Lehmann's bounds on four ¹A₁g levels of H₆⁴⁺ (regular hexagon, R = 1.25 bohr)

Two electrons move in the continuum around fixed nuclei: H(1), H(2), H(3), H(4), H(5) and H(6) go round a regular hexagon of side R, where R = 1.25. In atomic units Ĥ = h₁ + h₂ + 1/r₁₂, with h = −∇²/2 − 1/r_H(1) − 1/r_H(2) − 1/r_H(3) − 1/r_H(4) − 1/r_H(5) − 1/r_H(6). Energies omit the nuclear repulsion, 6·1/1.25 + 6·1/2.165 + 3·1/2.5 ≈ 8.771. The point group is D6h, with H(1) at (1.25, 0, 0) and the others placed by symmetry. In the sector ¹A₁g (totally symmetric), the levels are E₀ ≤ E₁ ≤ …, with each multiplet counted once. Enclose the lowest few together.

Energy bounds are rounded outwards (lower ones and ρ down, upper ones up), and certified gaps are rounded up. Heights above E₀ and their percentages come from the printed bounds.

The states of h below −0.87 are counted by the eigenvalues above 1 of its Birman–Schwinger kernel. Expanding that in 1224 Sturmians, with a bound on the rest, shows that eigenvalue number 29 is at most 0.983, so there are only 28: 5×a₁g + 4×e₁u + 3×a₂u + 2×e₂g + 2×e₁g + b₁u + b₂u + e₂u. Gaussian orbitals |i⟩ approximate those, and b₁u + b₂u + 2×a₁g + e₂g + e₁g + e₁u more allow for correlation. Bounds on their residuals prove h ≥ Σ eᵢ|i⟩⟨i| − 0.87(1 − P), where P projects on all 38. These are the main ones used below, with their radius about the centre of charge and their e:

orbital | √⟨r²⟩ | e
1a₁g | 1.26 | −3.851
1e₁u | 1.54 | −3.098
1a₂u | 1.80 | −2.300
2a₁g | 2.3 | −1.938
3a₁g | 2.4 | −1.630
4a₁g | 4.1 | −1.123
5a₁g | 4.5 | −0.969

Without repulsion a configuration has its bare energy, the sum of its e. A state with an electron outside P is only known to lie above −3.851 − 0.87 = −4.721, a ceiling on every bound from these orbitals. Bazley's projection restores part of the repulsion: by Cauchy–Schwarz, 1/r₁₂ is at least the operator that is (Q r₁₂ Q)⁻¹ on a set Q of configurations and 0 elsewhere, so that replacement lowers every level.

Alone in Q, a configuration is lifted by 1/⟨r₁₂⟩, which is less than its true ⟨1/r₁₂⟩, while the others stay at their bare energies. The lowest few are:

sector | configuration | bare | ⟨r₁₂⟩ | bare + 1/⟨r₁₂⟩ | ⟨1/r₁₂⟩
¹A₁g | (1a₁g)² | −3.851 − 3.851 = −7.702 | 1.646 | −7.09 | 0.778
¹A₁g | (1e₁u)² | −3.098 − 3.098 = −6.196 | 1.950 | −5.68 | 0.750
¹A₁g | 1a₁g 2a₁g | −3.851 − 1.938 = −5.789 | 2.375 | −5.37 | 0.608
¹A₁g | 1a₁g 3a₁g | −3.851 − 1.630 = −5.481 | 2.575 | −5.09 | 0.478
¹A₁g | 1a₁g 4a₁g | −3.851 − 1.123 = −4.974 | 3.996 | −4.72 | 0.353
¹A₁g | 1a₁g 5a₁g | −3.851 − 0.969 = −4.820 | 4.390 | −4.59 | 0.290
¹A₁g | (1a₂u)² | −2.300 − 2.300 = −4.600 | 2.338 | −4.17 | 0.560

That projection supplies a ρ ≤ Eₙ. Take the lowest n Ritz functions ψ of K correlated Gaussians, with upper bounds λ and residuals r = (Ĥ − λ)ψ. If their matrix of (Ĥ − x)(Ĥ − ρ) has k negative eigenvalues, then at least k levels lie between x and ρ, so Eₙ₋ₖ > x. That is Lehmann's bound. Even with half its kinetic energy, h is certified to stay above −4.5. So with T the electrons' kinetic energy and any s > 0, Ĥ + c ≥ (T + s)/2 for c = 9 + s/2. Dividing the product by Ĥ + c gives a weighted bound, in which (ρ + c)μ takes the place of ‖r‖² when x is near λ, for a certified μ ≥ 2⟨r|(T + s)⁻¹|r⟩. For comparison, "one by one" estimates the gap from applying that to single functions from the top down, each taking as its ρ the better of the result for the level above and Bazley's bound on it.

¹A₁g has 7·8/2 (a₁g⊗a₁g) + 5·6/2 (e₁u⊗e₁u) + 3·4/2 (a₂u⊗a₂u) + 3·4/2 (e₂g⊗e₂g) + 3·4/2 (e₁g⊗e₁g) + 2·3/2 (b₁u⊗b₁u) + 2·3/2 (b₂u⊗b₂u) + 1·2/2 (e₂u⊗e₂u) = 68 configurations. With Q made from the lowest orbitals:

orbitals | size of Q | E₀ ≥ | E₁ ≥ | E₂ ≥ | E₃ ≥ | E₄ ≥
1 | 1 | −7.095 | −6.196 | −5.789 | −5.481 | −4.974
3 | 2 | −7.065 | −5.789 | −5.624 | −5.481 | −4.974
4 | 3 | −7.062 | −5.789 | −5.624 | −5.481 | −4.974
6 | 4 | −7.059 | −5.789 | −5.597 | −5.481 | −4.974
9 | 7 | −7.041 | −5.595 | −5.481 | −5.322 | −4.974
13 | 13 | −7.038 | −5.578 | −5.317 | −5.073 | −4.974
18 | 22 | −7.032 | −5.572 | −5.300 | −5.073 | −4.820
28 | 40 | −7.031 | −5.567 | −5.298 | −5.059 | ceiling
31 | 50 | −7.024 | −5.560 | −5.280 | −5.058 | ceiling
38 | 68 | −7.017 | −5.537 | −5.275 | −5.050 | ceiling

Take n = 4, ρ = −4.721, s = 2 and c = 10. In brackets is each Ritz value's gap to its weighted lower bound, with both rounded outwards:

K | λ₀ | λ₁ | λ₂ | λ₃ | seconds
4 | −6.893 (0.581) | −5.375 (1.879) | −5.166 (1.456) | −4.906 (1.540) | 0.5
8 | −6.971 (0.127) | −5.456 (1.302) | −5.223 (0.772) | −4.952 (0.683) | 1.6
16 | −6.989 (0.034) | −5.485 (0.206) | −5.242 (0.364) | −5.010 (0.429) | 4.3
32 | −6.9943 (0.0066) | −5.496 (0.035) | −5.252 (0.045) | −5.026 (0.141) | 15
64 | −6.9953 (0.0011) | −5.4980 (0.0066) | −5.2545 (0.0067) | −5.030 (0.021) | 59

At K = 64, the certified gaps compare with the estimates from the matrix's diagonal alone:

level | ‖r‖²/(ρ − λ) | unweighted gap | μ(ρ + c)/(ρ − λ) | weighted gap | one by one
E₀ | 0.203/2.2743 ≈ 0.089 | 0.092 | 0.000464·5.279/2.2743 ≈ 0.0011 | 0.0011 | 0.0014
E₁ | 0.242/0.7770 ≈ 0.31 | 0.33 | 0.000968·5.279/0.7770 ≈ 0.0066 | 0.0066 | 0.020
E₂ | 0.118/0.5335 ≈ 0.22 | 0.26 | 0.000665·5.279/0.5335 ≈ 0.0066 | 0.0067 | 0.016
E₃ | 0.147/0.309 ≈ 0.48 | 0.44 | 0.00123·5.279/0.309 ≈ 0.021 | 0.021 | 0.021

level | leading configurations (uncertified) | best enclosure | height above E₀
E₀ | (1a₁g)² 96% | [−6.9964, −6.9953] | —
E₁ | (1e₁u)² 91% | [−5.5046, −5.4980] | [1.4907, 1.4984] (±0.26%)
E₂ | 1a₁g 2a₁g 87%, 1a₁g 4a₁g 5% | [−5.2612, −5.2545] | [1.7341, 1.7419] (±0.22%)
E₃ | 1a₁g 3a₁g 89% | [−5.050, −5.030] (Bazley's) | [1.9453, 1.9664] (±0.54%)